Raising a lower bound with T1 and T2 operators, a few at a time: 5 electrons in 4 orbitals of the radical cation of formaldehyde oxide with its H4–C–O2–O3 dihedral at 55°

CH₂O₂⁺, the radical cation of formaldehyde oxide (SMILES C=[O+][O-], with its heavy atoms numbered from the left), turned about its C–O2 bond so that the dihedral H4–C–O2–O3 is 55° (from 0°). Bond lengths in Å: C–O2 1.21. We keep 5 electrons in 4 atom-centred combinations of ROHF/6-31G* orbitals of the doublet, and freeze the other 18. They are 1 = p(C), 2 = p(O2), 3 = p(O3), 4 = p′(O3).

Let a_p and b_p remove an up and a down electron from orbital p, and E_pq = a_p†a_q + b_p†b_q. Then H = Σ h_pq E_pq + ½ Σ (pq|rs) (E_pq E_rs − δ_qr E_ps) is defined by these rounded integrals, with h_pq = h_qp and (pq|rs) = (qp|rs) = (rs|pq). Any others are set to zero. That can drop small repulsion integrals, apart from their mean field, which we add to h. With that and the rounding, this H is only a model of the active space. Energies are in millihartree.
h11 = −1753, h22 = −2837, h33 = −3089, h44 = −3037, h12 = −134, h13 = 19, h14 = −7, h23 = −120, h24 = −75, h34 = −20
(11|11) = 621, (11|22) = 388, (11|33) = 229, (11|44) = 244, (22|22) = 852, (22|33) = 386, (22|44) = 412, (33|33) = 830, (33|44) = 720, (44|44) = 772
(12|12) = 7, (14|14) = 2, (23|23) = 3, (24|24) = 5, (34|34) = 39
(11|13) = 2, (11|14) = 3, (11|23) = −5, (11|34) = −2, (22|12) = −11, (22|14) = −17, (22|23) = −8, (33|12) = −3, (33|14) = 6, (33|23) = 3, (33|34) = 3, (44|12) = −3, (44|14) = 6, (44|24) = −4, (44|34) = 2
(12|24) = −2

E₀ is the lowest energy of this finite-basis H for 5 electrons with total spin 1/2. ⟨H⟩ is linear in the moments γ_pq = ⟨E_pq⟩ and Γ(pq|rs) = ⟨E_pq E_rs⟩ − δ_qr γ_ps, the spin-free one- and two-electron reduced density matrices (RDMs). As H is real, we can take the state to be real, with γ_pq = γ_qp and Γ(pq|rs) = Γ(rs|pq) = Γ(qp|sr). Minimizing ⟨H⟩ over all values of the moments that meet a chosen set of necessary conditions is a semidefinite program, and gives a lower bound (the variational 2-RDM method, or bootstrap).

Our operators are the excitations E_pq, the triplet excitations M_pq = √6 b_p†a_q, the singlet pairs S_pq = b_q a_p + b_p a_q, the triplet pairs T_pq = √6 a_q a_p, the hole pairs S† and T†, and c_p = √2 a_p and c†. The square roots only clear fractions. Averaging a state over all directions of its spin leaves γ and Γ unchanged, so we always do so, for trial states too. Then γ and Γ determine the averages of our operators' products, through ⟨a_p†a_q⟩ = γ_pq/2, ⟨a_p†b_r†b_s a_q⟩ = [2Γ(pq|rs) + Γ(ps|rq)]/6 and ⟨a_p†a_r†a_s a_q⟩ = [Γ(pq|rs) − Γ(ps|rq)]/6, and the same with a and b exchanged.

The N-representability conditions that we impose are:
- Sum rules, two for the number of electrons and one for the total spin: Σ γ_pp = 5, Σ_r Γ(pq|rr) = 4γ_pq and Σ Γ(pq|qp) = −4.
- The square O†O has ⟨O†O⟩ ≥ 0 for every real combination O of the operators in a chosen basis, so that their moment matrix ⟨A†B⟩ is positive semidefinite. It has a block for each type of operator, and the constant 1 counts as type E. Complete blocks give the P (S, T), Q (S†, T†) and G (E, M) conditions.

For a cubic operator O, the three-body terms cancel in the anticommutator {O†, O} = O†O + OO†, which we take as its square. So ⟨{O†, O}⟩ ≥ 0 is one more condition on the same moments (Erdahl). Cubic operators in the basis get blocks of their own, with entries ⟨{A†, B}⟩. The blocks Ec and Ma hold the products E_pq c_r (spin 1/2) and M_pq a_r (spin 3/2), and if complete they give the T2 condition. Sc and Ta hold S_pq c_r (spin 1/2) and T_pq a_r (spin 3/2), and give T1. Not all are independent, as S_pq c_r + S_qr c_p + S_rp c_q = 0.

This H is small enough to diagonalize, so we do that first. To make a trial state, we take the main kets of the exact lowest state, and optimize and round their amplitudes. This trial state, which we don't normalize, gives an upper bound. In its kets, pq creates the singlet pair a_p†b_q† + a_q†b_p†, pp creates a_p†b_p†, and a lone p creates a_p†.
ψ = 500|22 33 4⟩ + 301|12 33 4⟩ − 125|13 22 4⟩ − 86|33 44 2⟩ + 77|11 33 4⟩ + 43|13 44 2⟩ − 40|33 44 1⟩ + 37|11 23 4⟩ − 16|22 33 1⟩ − 13|11 44 3⟩ − 11|12 44 3⟩ − 11|22 34 1⟩ − 11|22 44 3⟩ + 9|11 22 4⟩ + 6|11 33 2⟩ − 4|11 44 2⟩ + 3|11 34 2⟩
Its energy is U ≈ −9655.947, and its correlation energy, counted from the determinant of its most occupied natural orbitals, is 16.7. The orbitals hold 0.48, 1.56, 1.92 and 1.03 electrons, each rounded separately. By the gap we mean U minus the lower bound, and by a gain or loss a rise or fall of the lower bound. We also use E₀ to judge our progress and decide when to stop.

We start with every linear and quadratic operator in the basis. The bound is then −9657.194.

At each step we look for single operators or small groups that would rule out the current minimizer, and shortlist them, mainly by cheap estimates that use ψ. We try each candidate by solving again, and keep the one that raises the bound most per operator. Those that we show or work through are picked afterwards: the winner, and a sample that favours large gains and violations. Choices are made before rounding, and ties or very near ties are broken arbitrarily. Gains, losses and computed bounds follow from the rounded gaps, so a very small gain or loss shows as zero. Moments, matrix entries, weights and other diagnostics are each rounded from unrounded values, so they can disagree in the last digits, or show as zero when small. Numbers are computed in floating point unless they are called proved. Proved bounds are rounded outwards, and the windows between them come from the printed numbers, as do percentages. By the minimizer we mean the optimal moments, taken near their analytic centre if they aren't unique.

The dual solution is a certificate: it writes ⟨H⟩ as the bound plus nonnegative terms, such as weighted squares. A term's slack is its value in ψ, so the slacks add up to the gap and show where the bound, or ψ, falls short. In a tight certificate, an operator's square can therefore have a large weight only if the operator nearly annihilates ψ. A certificate's split into squares isn't unique, so squares that we quote in different places can come from different splits. In tables, O combines the new operators, and perhaps some already in the basis, so that its square has a negative average at the minimizer.

Step 1. The gap is 1.247. We try 14 candidates, and show 5.
Terms with most slack, taking at most one from each block: the square of E11 + 0.9 E22 + 0.31 E32 − 2.01 + … with weight 193 has 0.36; the square of M21 − 0.81 M22 − 0.34 M12 − 0.27 M33 + … with weight 41 has 0.21; the square of S12† + 0.77 S34† + 0.59 S11† − 0.48 S33† + … with weight 27 has 0.13.
add | O | ⟨{O†, O}⟩ | in ψ | gain
M12a4, M31a2, M32a4 | M31a2 − 0.3 M32a4 + 0.1 M12a4 | −0.0048 | 0.0058 | 0.052
M31a2, M31a4 | M31a2 + 0.17 M31a4 | −0.0080 | 0.0035 | 0.143
T12a3 | T12a3 | −0.0042 | 0.0026 | 0.038
T12a3, T12a4 | T12a3 + 0.2 T12a4 | −0.0082 | 0.0016 | 0.215
T12a3, T23a4 | T12a3 + 0.03 T23a4 | −0.0066 | 0.00091 | 0.109
We keep T12a3 and T12a4. The new certificate has T12a4 in the square of T12a3 + 0.19 T12a4, with weight 46.

Step 2. The gap is 1.032. We try 19 candidates, and show 10.
Slack in each block or other part of the certificate, leaving out any that rounds to zero: E 0.36, M 0.25, S 0.05, S† 0.21, T† 0.10, Ta 0.06.
The minimizer has Γ(22|34) = 0.02 (0.06 in ψ; coefficient 0 in ⟨H⟩) and Γ(23|42) = 0.040 (0.013 in ψ; coefficient 0 in ⟨H⟩). For A = T12a3, B = T12a4 and C = T13a4,
⟨{A†, A}⟩ = 6 − 3γ11 − 3γ22 − 3γ33 + Γ(11|22) + Γ(11|33) − Γ(12|21) − Γ(13|31) + Γ(22|33) − Γ(23|32) = 0.0035
⟨{A†, B}⟩ = −3γ34 + Γ(11|34) − Γ(13|41) + Γ(22|34) − Γ(23|42) = −0.0190, ⟨{B†, B}⟩ = 6 − 3γ11 − 3γ22 − 3γ44 + Γ(11|22) + Γ(11|44) − Γ(12|21) − Γ(14|41) + Γ(22|44) − Γ(24|42) = 0.102
⟨{A†, C}⟩ = 3γ24 − Γ(11|24) + Γ(12|41) + Γ(23|34) − Γ(24|33) = −0.030, ⟨{B†, C}⟩ = −3γ23 + Γ(11|23) − Γ(12|31) + Γ(23|44) − Γ(24|43) = 0.246, ⟨{C†, C}⟩ = 6 − 3γ11 − 3γ33 − 3γ44 + Γ(11|33) + Γ(11|44) − Γ(13|31) − Γ(14|41) + Γ(33|44) − Γ(34|43) = 0.63
So O = A + 0.7B − 0.2C has ⟨{O†, O}⟩ = −0.0048, against 0.0043 in ψ.
Adding T13a4 gains 0.052.
Other candidates:
add | O | ⟨{O†, O}⟩ | in ψ | gain
M11a4, M31a2, M31a4 | M31a2 + 0.17 M31a4 − 0.01 M11a4 | −0.0011 | 0.0032 | 0.006
M31a2, M31a4, M41a2, M41a3, M41a4 | M31a2 + 0.4 M41a2 + 0.17 M31a4 − 0.1 M41a3 + 0.06 M41a4 | −0.0067 | 0.0061 | 0.179
M31a2, M31a4, M41a2, M41a4 | M31a2 + 0.17 M31a4 + 0.1 M41a2 + 0.03 M41a4 | −0.0028 | 0.0036 | 0.038
M31a2, M31a4, M41a4 | M31a2 + 0.17 M31a4 + 0.01 M41a4 | −0.0013 | 0.0032 | 0.009
S11c2, S11c4, S12c3, S22c4 | S11c2 + 0.2 S11c4 − 0.1 S12c3 − 0.04 S22c4 | −0.0060 | 0.0031 | 0.248
S11c2, S11c4, S12c3, S22c4, S23c4 | S11c2 + 0.2 S11c4 − 0.1 S12c3 − 0.05 S22c4 + 0.03 S23c4 | −0.0072 | 0.0015 | 0.312
S11c2, S11c4, S12c4, S13c2, S33c1 | S11c2 + 0.3 S13c2 + 0.18 S11c4 + 0.1 S33c1 − 0.07 S12c4 | −0.010 | 0.0033 | 0.326
S11c2, S11c4, S13c2, S24c1, S33c1 | S11c2 + 0.2 S13c2 + 0.17 S11c4 + 0.1 S24c1 + 0.09 S33c1 | −0.011 | 0.0042 | 0.299
S11c2, S11c4, S13c2, S33c1 | S11c2 + 0.3 S13c2 + 0.2 S11c4 + 0.1 S33c1 | −0.0051 | 0.0067 | 0.077
We keep S11c2, S11c4, S12c4, S13c2 and S33c1.

Step 3. The gap is 0.706. We try 26 candidates, and show 8.
The minimizer has γ11 = 0.489 (0.485 in ψ) and Γ(12|31) = −0.325 (−0.319 in ψ; coefficient 0 in ⟨H⟩). For A = S22c1, B = S13c2, C = S33c1 and D = S12c4,
⟨{A†, A}⟩ = 8 − 4γ11 − 8γ22 + 4Γ(11|22) + 4Γ(22|22) = 0.2571
⟨{A†, B}⟩ = 2γ23 − 2Γ(11|23) − 2Γ(12|31) − 2Γ(22|23) = 0.3217, ⟨{B†, B}⟩ = 4 − 2γ11 − 2γ22 − 2γ33 + Γ(11|22) + 2Γ(11|33) + 2Γ(13|31) + Γ(22|33) = 0.6689
⟨{A†, C}⟩ = 4Γ(23|23) = 0.0096, ⟨{B†, C}⟩ = 2γ23 + 2Γ(12|31) − 2Γ(23|33) = −0.6455, ⟨{C†, C}⟩ = 8 − 4γ11 − 8γ33 + 4Γ(11|33) + 4Γ(33|33) = 1.596
⟨{A†, D}⟩ = 2γ24 + 2Γ(12|41) − 2Γ(22|24) = 0.021, ⟨{B†, D}⟩ = γ34 − Γ(11|34) − Γ(13|41) + Γ(23|42) = 0.089, ⟨{C†, D}⟩ = −2Γ(23|43) = 0.00, ⟨{D†, D}⟩ = 4 − 2γ11 − 2γ22 − 2γ44 + 2Γ(11|22) + Γ(11|44) + 2Γ(12|21) + Γ(22|44) = 1.59
So O = A − 0.8B − 0.33C + 0.03D has ⟨{O†, O}⟩ = −0.0045, against 0.010 in ψ.
Adding S22c1 gains 0.041.
Other candidates:
add | O | ⟨{O†, O}⟩ | in ψ | gain
S11c3 | S11c2 + 0.7 S11c3 + 0.6 S13c2 + 0.2 S11c4 + 0.15 S33c1 − 0.07 S12c4 | −0.0062 | 0.0021 | 0.045
S12c3 | S11c2 + 0.15 S11c4 − 0.12 S12c3 − 0.06 S12c4 | −0.0014 | 0.00050 | 0.066
S14c2 | S11c2 + 0.23 S13c2 + 0.16 S11c4 − 0.11 S12c4 − 0.08 S14c2 + 0.07 S33c1 | −0.00042 | 0.00091 | 0.011
S23c1 | S11c2 + 0.25 S23c1 + 0.13 S11c4 − 0.07 S33c1 − 0.06 S12c4 | −0.0022 | 0.0011 | 0.066
S24c3 | S11c2 + 0.23 S13c2 + 0.16 S11c4 + 0.07 S33c1 − 0.064 S12c4 − 0.015 S24c3 | −0.00027 | 0.00066 | 0.014
T13a4 | T12a3 + 0.6 T12a4 − 0.2 T13a4 | −0.0015 | 0.0035 | 0.016
T23a4 | T12a3 + 0.3 T12a4 − 0.03 T23a4 | −0.00031 | 0.0017 | 0.005
We keep S12c3, which takes three electrons from p(C), p(O2) and p(O3). The new certificate has S12c3 in the square of S11c2 + 0.15 S11c4 − 0.13 S12c3 − 0.06 S12c4 + …, with weight 69.

Step 4. The gap is 0.640. We try 25 candidates, and show 8.
Slack by part: E 0.17, M 0.17, S† 0.15, T† 0.05, Sc 0.04, Ta 0.06.
The minimizer has Γ(22|33) = 2.975 (2.989 in ψ) and Γ(22|34) = 0.033 (0.056 in ψ; coefficient 0 in ⟨H⟩). For A = T12a3, B = T12a4 and C = T23a4,
⟨{A†, A}⟩ = 6 − 3γ11 − 3γ22 − 3γ33 + Γ(11|22) + Γ(11|33) − Γ(12|21) − Γ(13|31) + Γ(22|33) − Γ(23|32) = 0.00263
⟨{A†, B}⟩ = −3γ34 + Γ(11|34) − Γ(13|41) + Γ(22|34) − Γ(23|42) = −0.01606, ⟨{B†, B}⟩ = 6 − 3γ11 − 3γ22 − 3γ44 + Γ(11|22) + Γ(11|44) − Γ(12|21) − Γ(14|41) + Γ(22|44) − Γ(24|42) = 0.0979
⟨{A†, C}⟩ = −3γ14 − Γ(12|24) − Γ(13|34) + Γ(14|22) + Γ(14|33) = −0.0637, ⟨{B†, C}⟩ = 3γ13 + Γ(12|23) − Γ(13|22) − Γ(13|44) + Γ(14|43) = 0.442, ⟨{C†, C}⟩ = 6 − 3γ22 − 3γ33 − 3γ44 + Γ(22|33) + Γ(22|44) − Γ(23|32) − Γ(24|42) + Γ(33|44) − Γ(34|43) = 2.28
So O = A + 0.3B − 0.03C has ⟨{O†, O}⟩ = −0.00028, against 0.0017 in ψ.
Adding T23a4 gains 0.005.
Other candidates:
add | O | ⟨{O†, O}⟩ | in ψ | gain
S11c3 | S11c2 + 0.3 S11c3 − 0.2 S12c3 + 0.15 S11c4 − 0.06 S12c4 | −0.0020 | 0.0016 | 0.049
S11c3, S22c4, S23c4 | S11c2 + 0.3 S11c3 − 0.27 S12c4 − 0.2 S12c3 + 0.15 S22c4 − 0.08 S23c4 | −0.0045 | 0.0020 | 0.083
S22c1 | S22c1 − 0.8 S13c2 − 0.33 S33c1 | −0.0038 | 0.010 | 0.015
S22c4 | S11c2 + 0.12 S11c4 − 0.12 S12c3 − 0.1 S12c4 + 0.03 S22c4 | −0.00034 | 0.00040 | 0.013
S44c1 | S11c2 + 0.16 S11c4 − 0.12 S12c3 + 0.1 S44c1 − 0.05 S12c4 | −0.00059 | 0.00084 | 0.006
S44c2 | S11c2 + 0.2 S44c2 + 0.18 S11c4 − 0.12 S12c3 | −0.0017 | 0.0033 | 0.006
T13a4 | T12a3 + 0.6 T12a4 − 0.2 T13a4 | −0.0018 | 0.0035 | 0.019
We keep S11c3, which takes three electrons from p(C) and p(O3). The new certificate has S11c3 in the square of S11c2 + 0.15 S11c4 − 0.14 S12c3 + 0.14 S11c3 + …, with weight 74, and its cross terms with S11c3 supply −82 of the coefficient −240 of γ23 in ⟨H⟩.

Step 5. The gap is 0.591. We try 23 candidates, and show 8.
Terms with most slack: the square of M21 − 0.56 M22 + 0.42 M11 − 0.38 M12 + … with weight 47 has 0.11; the square of S34† − 0.57 S22† + 0.53 S12† + 0.45 S11† + … with weight 40 has 0.09.
(a) The minimizer has Γ(23|44) = 0.171 (0.163 in ψ; coefficient 0 in ⟨H⟩) and γ44 = 1.033 (1.029 in ψ). For A = S14c2, B = S12c4, C = S34c1 and D = S14c3,
⟨{A†, A}⟩ = 4 − 2γ11 − 2γ22 − 2γ44 + Γ(11|22) + 2Γ(11|44) + 2Γ(14|41) + Γ(22|44) = 0.47736
⟨{A†, B}⟩ = −2 + γ11 + γ22 + γ44 − Γ(11|22) − Γ(11|44) − Γ(12|21) − Γ(14|41) + Γ(24|42) = −0.80349, ⟨{B†, B}⟩ = 4 − 2γ11 − 2γ22 − 2γ44 + 2Γ(11|22) + Γ(11|44) + 2Γ(12|21) + Γ(22|44) = 1.5882
⟨{A†, C}⟩ = γ23 + Γ(12|31) − Γ(23|44) − Γ(24|43) = −0.26030, ⟨{B†, C}⟩ = γ23 − Γ(11|23) − Γ(12|31) − Γ(23|44) − Γ(24|43) = 0.2077, ⟨{C†, C}⟩ = 4 − 2γ11 − 2γ33 − 2γ44 + Γ(11|33) + Γ(11|44) + 2Γ(33|44) + 2Γ(34|43) = 0.4573
⟨{A†, D}⟩ = −2γ23 + Γ(11|23) + Γ(23|44) = 0.0166, ⟨{B†, D}⟩ = γ23 − Γ(11|23) − Γ(12|31) + Γ(24|43) = 0.2437, ⟨{C†, D}⟩ = −2 + γ11 + γ33 + γ44 − Γ(11|44) + Γ(13|31) − Γ(14|41) − Γ(33|44) − Γ(34|43) = −0.1349, ⟨{D†, D}⟩ = 4 − 2γ11 − 2γ33 − 2γ44 + Γ(11|33) + 2Γ(11|44) + 2Γ(14|41) + Γ(33|44) = 0.509
So O = A + 0.5B + 0.3C − 0.2D has ⟨{O†, O}⟩ = −0.00063, against 0.0035 in ψ.
Adding S14c2, S14c3 and S34c1 gains 0.180, and separately they gain 0.003, 0.007 and 0.000.
(b) The minimizer has Γ(22|34) = 0.033 (0.056 in ψ; coefficient 0 in ⟨H⟩) and Γ(23|42) = 0.031 (0.013 in ψ; coefficient 0 in ⟨H⟩). For A = T12a3, B = T12a4 and C = T13a4,
⟨{A†, A}⟩ = 6 − 3γ11 − 3γ22 − 3γ33 + Γ(11|22) + Γ(11|33) − Γ(12|21) − Γ(13|31) + Γ(22|33) − Γ(23|32) = 0.0026
⟨{A†, B}⟩ = −3γ34 + Γ(11|34) − Γ(13|41) + Γ(22|34) − Γ(23|42) = −0.0160, ⟨{B†, B}⟩ = 6 − 3γ11 − 3γ22 − 3γ44 + Γ(11|22) + Γ(11|44) − Γ(12|21) − Γ(14|41) + Γ(22|44) − Γ(24|42) = 0.0977
⟨{A†, C}⟩ = 3γ24 − Γ(11|24) + Γ(12|41) + Γ(23|34) − Γ(24|33) = −0.0324, ⟨{B†, C}⟩ = −3γ23 + Γ(11|23) − Γ(12|31) + Γ(23|44) − Γ(24|43) = 0.2409, ⟨{C†, C}⟩ = 6 − 3γ11 − 3γ33 − 3γ44 + Γ(11|33) + Γ(11|44) − Γ(13|31) − Γ(14|41) + Γ(33|44) − Γ(34|43) = 0.623
So O = A + 0.6B − 0.2C has ⟨{O†, O}⟩ = −0.0014, against 0.0035 in ψ.
Adding T13a4 gains 0.014.
Gains from other candidates: S14c3, S24c1 and S34c1 → 0.180; S22c4 → 0.013; S24c1 → 0.003; S33c2 → 0.012; S44c1 → 0.005; S44c2 → 0.007.
We keep S14c2, S14c3 and S34c1. The new certificate has S14c3 in the square of S14c2 + 0.49 S12c4 + 0.25 S34c1 − 0.2 S14c3 + …, with weight 45, and its cross terms with S14c3 supply −9.2 of the coefficient −10 of Γ(11|23) in ⟨H⟩.

Step 6. The gap is 0.411. We try 13 candidates, and show 6.
Slack by part: E 0.120, M 0.091, S 0.003, S† 0.104, T† 0.010, Sc 0.083.
Terms with most slack: the square of M21 − 0.64 M22 − 0.47 M32 + 0.41 M41 + … with weight 35 has 0.09; the square of E22 − 0.5 E21 − 0.34 E23 − 1.37 + … with weight 134 has 0.08.
add | O | ⟨{O†, O}⟩ | in ψ | gain
S22c1 | S22c1 + 0.34 S12c3 + 0.2 S11c3 − 0.09 S33c1 + 0.08 S11c4 + 0.03 S12c4 | −0.00033 | 0.0026 | 0.008
S22c3 | S11c2 − 0.3 S12c3 + 0.145 S11c4 − 0.1 S13c2 + 0.078 S22c3 − 0.07 S12c4 | −0.00013 | 0.00078 | 0.034
S22c4 | S14c2 + 0.6 S12c4 − 0.4 S11c2 − 0.22 S14c3 + 0.22 S34c1 − 0.06 S22c4 | −0.00075 | 0.0014 | 0.036
S22c4, S23c4 | S11c2 − 0.26 S12c4 + 0.14 S22c4 − 0.1 S12c3 − 0.07 S23c4 | −0.0017 | 0.00090 | 0.060
S22c4, S23c4, S33c4 | S11c2 − 0.26 S12c4 + 0.14 S22c4 − 0.1 S12c3 − 0.07 S23c4 + 0.004 S33c4 | −0.0018 | 0.00086 | 0.068
S44c2 | S11c2 + 0.16 S11c4 − 0.12 S12c3 + 0.1 S44c2 + 0.06 S14c2 − 0.04 S14c3 | −0.00077 | 0.00085 | 0.011
We keep S22c4, which takes three electrons from p(O2) and p′(O3).

Step 7. The gap is 0.375. We try 12 candidates.
As a check, we then solve for each operator not yet in block Sc, with these gains: S13c4 → 0.000; S22c1 → 0.006; S22c3 → 0.032; S23c1 → 0.000; S23c4 → 0.024; S24c1 → 0.000; S24c3 → 0.011; S33c2 → 0.014; S33c4 → 0.006; S34c2 → 0.011; S44c1 → 0.005; S44c2 → 0.006; S44c3 → 0.007.
The best of these is also the best of our candidates. We keep S22c3, which takes three electrons from p(O2) and p(O3). The new certificate has S22c3 in the square of S11c2 − 0.3 S12c3 + 0.21 S14c2 − 0.15 S13c2 + 0.06 S22c3 + …, with weight 80, and its cross terms with S22c3 supply −8.8 of the coefficient −22 of Γ(12|22) in ⟨H⟩.

Step 8. The gap is 0.343. We try 11 candidates, and show 4.
add | O | ⟨{O†, O}⟩ | in ψ | gain
S22c1 | S22c1 + 0.5 S11c2 + 0.29 S12c3 + 0.18 S11c3 + 0.15 S11c4 − 0.09 S33c1 | −0.00032 | 0.0023 | 0.008
S23c4 | S11c2 − 0.26 S12c4 + 0.14 S22c4 − 0.11 S12c3 − 0.07 S23c4 | −0.00062 | 0.00065 | 0.025
S44c1 | S11c2 + 0.2 S44c1 + 0.15 S11c4 − 0.13 S12c3 + 0.12 S14c2 + 0.014 S22c4 | −0.00020 | 0.00037 | 0.007
S44c2 | S11c2 + 0.6 S44c2 + 0.23 S22c4 − 0.2 S12c4 − 0.11 S12c3 | −0.0031 | 0.0035 | 0.006
We keep S23c4, which takes three electrons from p(O2), p(O3) and p′(O3).

Step 9. The gap is 0.318. We try 11 candidates, and show 5.
Gains from some candidates: S33c2 → 0.007; S33c4 → 0.009; S44c1 → 0.006; S44c2 → 0.006; S44c3 → 0.006.
A larger group can help where its members can't. So when progress is slow, we may also add many of a block's operators at once, and repeatedly drop those that the certificate needs least. Of the groups along the way that are small enough for one step (never over 14) and keep over 15% of the gain that the pruning starts with, we take the one that gains most per operator. Blocks that are hardly violated or lack fewer than four operators are left out. A dash means that the operators added gain too little to be worth pruning, or that pruning left no such group.
block | lowest eigenvalue if complete | missing operators | gain from all | group left by pruning | its gain | per operator
Ec | −0.0058 | 64 | 0.266 | – | – | –
Ma | −0.0030 | 24 | 0.137 | M11a2, M21a2, M21a4, M23a4, M31a2, M31a4, M32a3, M32a4, M33a4, M41a2, M41a3, M41a4, M43a4 | 0.104 | 0.0080
Sc | −0.0060 | 11 | 0.139 | S22c1, S33c2, S34c2 | 0.102 | 0.034
We keep S22c1, S33c2 and S34c2.

Step 10. The gap is 0.216. We try 4 candidates, and show 2.
Slack by part: E 0.037, M 0.055, S 0.002, S† 0.028, T† 0.003, Sc 0.091.
Terms with most slack: the square of S14c2 − 0.57 S12c3 + 0.53 S12c4 + 0.46 S22c1 + … with weight 24 has 0.06; the square of M21 − 0.68 M22 − 0.6 M32 + 0.38 M41 + … with weight 39 has 0.06.
add | O | ⟨{O†, O}⟩ | in ψ | gain
S44c2 | S11c2 + 0.8 S44c2 + 0.3 S22c1 + 0.3 S22c4 − 0.23 S12c4 | −0.0053 | 0.0068 | 0.015
S44c3 | S11c3 + 0.37 S44c3 − 0.24 S12c3 + 0.11 S23c4 + 0.11 S34c2 − 0.08 S33c1 | −0.00050 | 0.0062 | 0.005
We keep S44c2, which takes three electrons from p(O2) and p′(O3).

Step 11. The gap is 0.201. We try 3 candidates, and show 1.
add | O | ⟨{O†, O}⟩ | in ψ | gain
S33c4 | (no short one found with round coefficients and a sizeable violation) | – | – | 0.015
We keep S33c4, which takes three electrons from p(O3) and p′(O3).

Step 12. The gap is 0.186. We try 2 candidates.
Gains from some candidates: S44c1 → 0.004; S44c3 → 0.002.
We keep S44c1, which takes three electrons from p(C) and p′(O3).

Step 13. The gap is 0.182. We try 1 candidate.
Gains from some candidates: S44c3 → 0.003.
We keep S44c3, which takes three electrons from p(O3) and p′(O3).

Step 14. The gap is 0.179.
We find no single operator or small group that rules out the minimizer.
We again try pruning whole blocks.
block | lowest eigenvalue if complete | missing operators | gain from all | group left by pruning | its gain | per operator
Ec | −0.0035 | 64 | 0.135 | – | – | –
Ma | −0.0021 | 24 | 0.055 | M11a3, M21a2, M21a4, M31a2, M31a4, M32a4, M41a2, M41a4 | 0.026 | 0.0033
We keep M11a3, M21a2, M21a4, M31a2, M31a4, M32a4, M41a2 and M41a4.

Step 15. The gap is 0.153. We try 18 candidates, and show 5.
Slack by part: E 0.013, M 0.023, S† 0.012, T† 0.004, Ma 0.023, Sc 0.078.
Terms with most slack: the square of S14c2 − 0.51 S12c3 − 0.43 S13c2 + 0.34 S12c4 + … with weight 25 has 0.039; the square of M21 − 0.5 M22 − 0.35 M32 + 0.31 M41 + … with weight 29 has 0.023.
Gains from some candidates: M11a2 → 0.002; M22a4 → 0.001; M33a4, M41a3 and M42a3 → 0.004; M42a3 → 0.002; M42a4 → 0.004.
We again try pruning whole blocks.
block | lowest eigenvalue if complete | missing operators | gain from all | group left by pruning | its gain | per operator
Ec | −0.0020 | 64 | 0.109 | – | – | –
Ma | −0.00072 | 16 | 0.029 | M12a3, M23a4, M31a3, M33a4, M41a3, M42a3, M42a4, M43a4 | 0.020 | 0.0025
We keep M42a4, which takes two electrons from p(O2) and p′(O3) and puts one into p′(O3).

Step 16. The gap is 0.149. We try 18 candidates, and show 4.
Gains from some candidates: M11a2 → 0.001; M21a3 → 0.000; M23a4 → 0.001; M42a3 → 0.000.
We again try pruning whole blocks.
block | lowest eigenvalue if complete | missing operators | gain from all | group left by pruning | its gain | per operator
Ec | −0.0020 | 64 | 0.105 | – | – | –
Ma | −0.00071 | 15 | 0.025 | M12a3, M23a4, M31a3, M33a4, M41a3, M42a3, M43a4 | 0.016 | 0.0023
We keep M12a3, M23a4, M31a3, M33a4, M41a3, M42a3 and M43a4.

Steps 17 and 18, showing only what we keep:
step | gap | add | O | ⟨{O†, O}⟩ | in ψ | gain
17 | 0.133 | M11a4, M12a4 | (no short one found with round coefficients and a sizeable violation) | – | – | 0.004
18 | 0.129 | M11a2 | (no short one found with round coefficients and a sizeable violation) | – | – | 0.002

At steps 12, 17 and 18 we also tried adding many operators at once and pruning them, but got no better small group. With 41 operators added, the bound is −9656.074 and the gap is 0.127. We stop here, after trying two more steps and undoing them, because they gain little per operator. The first one's best candidate, M22a4, would gain only 0.001. Adding many operators at once and pruning them gives no better small group.

Gains from completing one block: Ec → 0.084; Ma → 0.003; Sc → 0.000; Ta → 0.000.
Completing every cubic block would leave a gap of 0.042.

The sum-of-squares certificate for the conditions that we chose, rounded to rational numbers and verified in exact arithmetic, proves E₀ ≥ −9656.074. These are some of its main squares:
weight | operator | slack
66 | S11c2 + 0.28 S11c3 − 0.23 S12c4 − 0.14 S12c3 + … | 0.008
40 | M21a2 + 0.26 M11a3 + 0.24 M21a4 + 0.18 M31a3 + … | 0.023
27 | M31a2 + 0.16 M33a4 + 0.12 M41a2 + 0.11 M31a4 + … | 0.013
23 | S12c3 − 0.67 S22c3 + 0.44 S11c3 − 0.4 S22c1 + … | 0.017
12 | S22c1 + 0.59 S12c4 + 0.56 S11c4 − 0.44 S22c4 + … | 0.008
3.9 | S14c2 − 0.96 S11c3 + 0.4 S12c4 − 0.38 S44c1 + … | 0.006
To see why S12c3 and S22c3 go together, note that S12c3|12 33 4⟩ = S22c3|22 33 4⟩. These kets have amplitudes 301 and 500 in ψ, so they cancel in S12c3 − 0.6 S22c3. Its square averages to 0.13 in ψ, against 1.6 for S12c3 alone.
Note that S14c2|12 33 4⟩ = −0.5 S12c4|12 33 4⟩. So this ket of ψ is annihilated by S14c2 + 0.5 S12c4. Its square averages to 0.064 in ψ, against 0.47 for S14c2 alone.

With the trial state, we have proved −9656.074 ≤ E₀ ≤ −9655.946, a window of 0.128, or 0.77% of ψ's correlation energy. Our earlier diagonalization gave E₀ ≈ −9655.967, so the lower bound is off by 0.107 and the upper by 0.021.